A sum of squares for the cluster model in a field on an infinite chain of linked triangles

Each site has a spin ½ with Pauli matrices X, Y, Z, and a string is a product of these. H is the sum of h over all shifts of the site numbers by multiples of 3. Enclose the ground-state energy per cell, e₀, for
  (a) h = −3Z₃X₄Z₅Z₆ − 3Z₁X₂Z₃ − Z₁Z₂X₃Z₄ − 3Y₁ − 3Y₂ − Y₃
  (b) h = −2Z₃X₄Z₅Z₆ − 2Z₁X₂Z₃ − 2Z₁Z₂X₃Z₄ − 3Y₁ − 3Y₂ − 3Y₃

Bounds are rounded outwards (lower ones down, upper ones up). Unless stated otherwise, percentages come from the rounded numbers as printed.

(a) Giving each term its own lowest eigenvalue, e₀ ≥ −14. The aim is to write the energy as a constant plus squares A†A, whose means cannot be negative. H is unchanged by shifts. Average the ground state over them, and write ≃ between operators that then have equal means. In A†A, two strings with real coefficients leave a cross term only if they commute, and a relative factor i reverses that. Take
  A₁ = 2 − Z₁Z₂X₃Z₄ − Y₃ − Z₃
    A₁² = 7 − 4Z₁Z₂X₃Z₄ − 4Y₃ − 4Z₃
  A₂ = 2 − 2Z₄X₅Z₆ − 2Y₄ + Z₃ + iZ₄Z₅Z₆ − iZ₃Z₄Z₅Z₆
    A₂†A₂ = 15 − 8Z₄X₅Z₆ − 8Y₄ + 2Z₃ − 4Z₃Z₄X₅Z₆ − 4Y₅ + 4Z₃Y₅ − 4Z₃Y₄ + 4X₄Z₅Z₆ − 4Z₃X₄Z₅Z₆ ≃ 15 − 8Z₁X₂Z₃ − 8Y₁ + 2Z₃ − 4Z₃Z₄X₅Z₆ − 4Y₂ + 4Z₃Y₅ − 4Z₃Y₄ + 4X₁Z₂Z₃ − 4Z₃X₄Z₅Z₆
  A₃ = 2 − 2Z₃X₄Z₅Z₆ − 2Y₅ + Z₃ − iZ₄Z₅Z₆ + iZ₃Z₄Z₅Z₆
    A₃†A₃ = 15 − 8Z₃X₄Z₅Z₆ − 8Y₅ + 2Z₃ − 4X₄Z₅Z₆ + 4Z₃Y₄ − 4Y₄ − 4Z₃Y₅ − 4Z₄X₅Z₆ + 4Z₃Z₄X₅Z₆ ≃ 15 − 8Z₃X₄Z₅Z₆ − 8Y₂ + 2Z₃ − 4X₁Z₂Z₃ + 4Z₃Y₄ − 4Y₁ − 4Z₃Y₅ − 4Z₁X₂Z₃ + 4Z₃Z₄X₅Z₆
Let W = A₁² + A₂†A₂ + A₃†A₃, and compare it with the energy term by term:
operator | coefficient in W | in 4h
Z₃X₄Z₅Z₆ | −4 − 8 = −12 | −12
Z₁X₂Z₃ | −8 − 4 = −12 | −12
Z₁Z₂X₃Z₄ | −4 | −4
Y₁ | −8 − 4 = −12 | −12
Y₂ | −4 − 8 = −12 | −12
Y₃ | −4 | −4
Z₃ | −4 + 2 + 2 = 0 | 0
Z₃Z₄X₅Z₆ | −4 + 4 = 0 | 0
Z₃Y₅ | 4 − 4 = 0 | 0
Z₃Y₄ | −4 + 4 = 0 | 0
X₁Z₂Z₃ | 4 − 4 = 0 | 0
1 | 7 + 15 + 15 = 37 | 0
So 4h ≃ W − 37. As ⟨W⟩ ≥ 0, e₀ ≥ −37/4 = −9.25.

For an upper bound, take the state (unnormalized, with Z = 1 on ↑), repeated every three sites:
  7|↑↑↑⟩ + (1 + 2i)|↑↑↓⟩ + (5 + 5i)|↑↓↑⟩ − 2|↑↓↓⟩ + (4 + 5i)|↓↑↑⟩ − 2|↓↑↓⟩ − 6|↓↓↑⟩ + (−1 − i)|↓↓↓⟩ on sites 1, 2 and 3, with ⟨Y₁⟩ = ⟨Y₂⟩ = 142/191, ⟨Z₁⟩ = 25/191, ⟨Y₃⟩ = 80/191, ⟨Z₃⟩ = 161/191, ⟨X₁Z₂Z₃⟩ = 124/191, ⟨Z₁X₂Z₃⟩ = 126/191, ⟨Z₁Z₂X₃⟩ = 62/191
A term's mean is the product of its parts' means in the blocks. This gives ⟨h⟩ = −3·(161/191)·(124/191) − 3·(126/191) − (62/191)·(25/191) − 3·(142/191) − 3·(142/191) − 80/191 ≤ −8.5428.

Hence −9.25 ≤ e₀ ≤ −8.5428, a gap of 8.3% of the trial energy's depth below the spectrum's mean (at 0). A ring of 12 sites gives −8.849 (uncertified). Of the unrounded lower bound's slack in that ring, in shares rounded to add up, the squares in turn hold 71%, 15%, 14%.

(b) Term by term, e₀ ≥ −15. Average as before. Take
  A₁ = X₄X₅Z₆ + Z₄Z₅Z₆ + Z₃X₄X₅Z₆ + Z₃Z₄Z₅Z₆
    A₁² = 4 − 4Y₄Y₅ + 4Z₃ − 4Z₃Y₄Y₅ ≃ 4 − 4Y₁Y₂ + 4Z₃ − 4Z₃Y₄Y₅
  A₂ = 6Z₁X₂Z₃ − 2Z₁X₂ + 3iZ₃Y₄Z₅Z₆ − 6Z₁Z₂X₃
    A₂†A₂ = 85 − 24Z₃ − 72Y₂Y₃ − 36Z₁Z₂Y₃Y₄Z₅Z₆
  A₃ = 4 − Z₃X₄Z₅Z₆ − 2Z₁Z₂X₃Z₄ − Y₃ − 2Y₄
    A₃² = 26 − 8Z₃X₄Z₅Z₆ − 16Z₁Z₂X₃Z₄ − 8Y₃ − 16Y₄ + 4Z₁Z₂Y₃Y₄Z₅Z₆ + 4Y₃Y₄ ≃ 26 − 8Z₃X₄Z₅Z₆ − 16Z₁Z₂X₃Z₄ − 8Y₃ − 16Y₁ + 4Z₁Z₂Y₃Y₄Z₅Z₆ + 4Y₃Y₄
  A₄ = 6 − Z₃X₄Z₅Z₆ − 2Z₄X₅Z₆ − Y₄ − 3Y₅ − 2Y₆
    A₄² = 55 − 12Z₃X₄Z₅Z₆ − 24Z₄X₅Z₆ − 12Y₄ − 36Y₅ − 24Y₆ + 4Z₃Y₄Y₅ + 6Y₄Y₅ + 4Y₄Y₆ + 12Y₅Y₆ ≃ 55 − 12Z₃X₄Z₅Z₆ − 24Z₁X₂Z₃ − 12Y₁ − 36Y₂ − 24Y₃ + 4Z₃Y₄Y₅ + 6Y₁Y₂ + 4Y₁Y₃ + 12Y₂Y₃
Let W = 6A₁² + A₂†A₂ + 9A₃² + 6A₄²:
operator | in W | in 72h
Z₃X₄Z₅Z₆ | 9·(−8) + 6·(−12) = −144 | −144
Z₁X₂Z₃ | 6·(−24) = −144 | −144
Z₁Z₂X₃Z₄ | 9·(−16) = −144 | −144
Y₁ | 9·(−16) + 6·(−12) = −216 | −216
Y₂ | 6·(−36) = −216 | −216
Y₃ | 9·(−8) + 6·(−24) = −216 | −216
Y₁Y₂ | 6·(−4) + 6·6 = 12 | 0
Z₃ | 6·4 − 24 = 0 | 0
Z₃Y₄Y₅ | 6·(−4) + 6·4 = 0 | 0
Y₂Y₃ | −72 + 6·12 = 0 | 0
Z₁Z₂Y₃Y₄Z₅Z₆ | −36 + 9·4 = 0 | 0
Y₃Y₄ | 9·4 = 36 | 0
Y₁Y₃ | 6·4 = 24 | 0
1 | 6·4 + 85 + 9·26 + 6·55 = 673 | 0
So 72h ≃ W − 673 − 12Y₁Y₂ − 36Y₃Y₄ − 24Y₁Y₃. As ⟨W⟩ ≥ 0 and no string's mean exceeds 1 in size, e₀ ≥ (−673 − 12 − 36 − 24)/72 = −745/72 ≥ −10.3473.

For an upper bound, start from the state with Y₁ = Y₂ = Y₃ = 1, repeated every three sites. With c = cos θ and s = sin θ, U = exp(iθG/2) has U†PU = cP + i·sPG if P anticommutes with G. Apply U, with all its repeats, in turn for
  G = Z₁Z₂Z₃, c₁ = 40/41, s₁ = 9/41
  G = Z₃Z₄Z₅Z₆, c₂ = 40/41, s₂ = 9/41
  G = Z₁X₂X₃Z₄, c₃ = 40/41, s₃ = −9/41
Only products of the fixed strings have nonzero means in the starting state, so ⟨Z₃X₄Z₅Z₆⟩ = c₁s₂c₃ = 14400/68921, ⟨Z₁X₂Z₃⟩ = s₁c₂c₃ = 14400/68921, ⟨Z₁Z₂X₃Z₄⟩ = −c₁c₂s₃ = 14400/68921, ⟨Y₁⟩ = c₁c₂c₃² = 2560000/2825761, ⟨Y₂⟩ = c₁c₂c₃ = 64000/68921, ⟨Y₃⟩ = c₁c₂²c₃ = 2560000/2825761. This gives ⟨h⟩ = −2·(14400/68921) − 2·(14400/68921) − 2·(14400/68921) − 3·(2560000/2825761) − 3·(64000/68921) − 3·(2560000/2825761) ≤ −9.4751.

Hence −10.3473 ≤ e₀ ≤ −9.4751, a gap of 9.2% of the trial energy's depth below the spectrum's mean (at 0). A ring of 12 sites gives −9.620. The squares hold 1%, 17%, 52%, 18%, and the leftover terms 12%.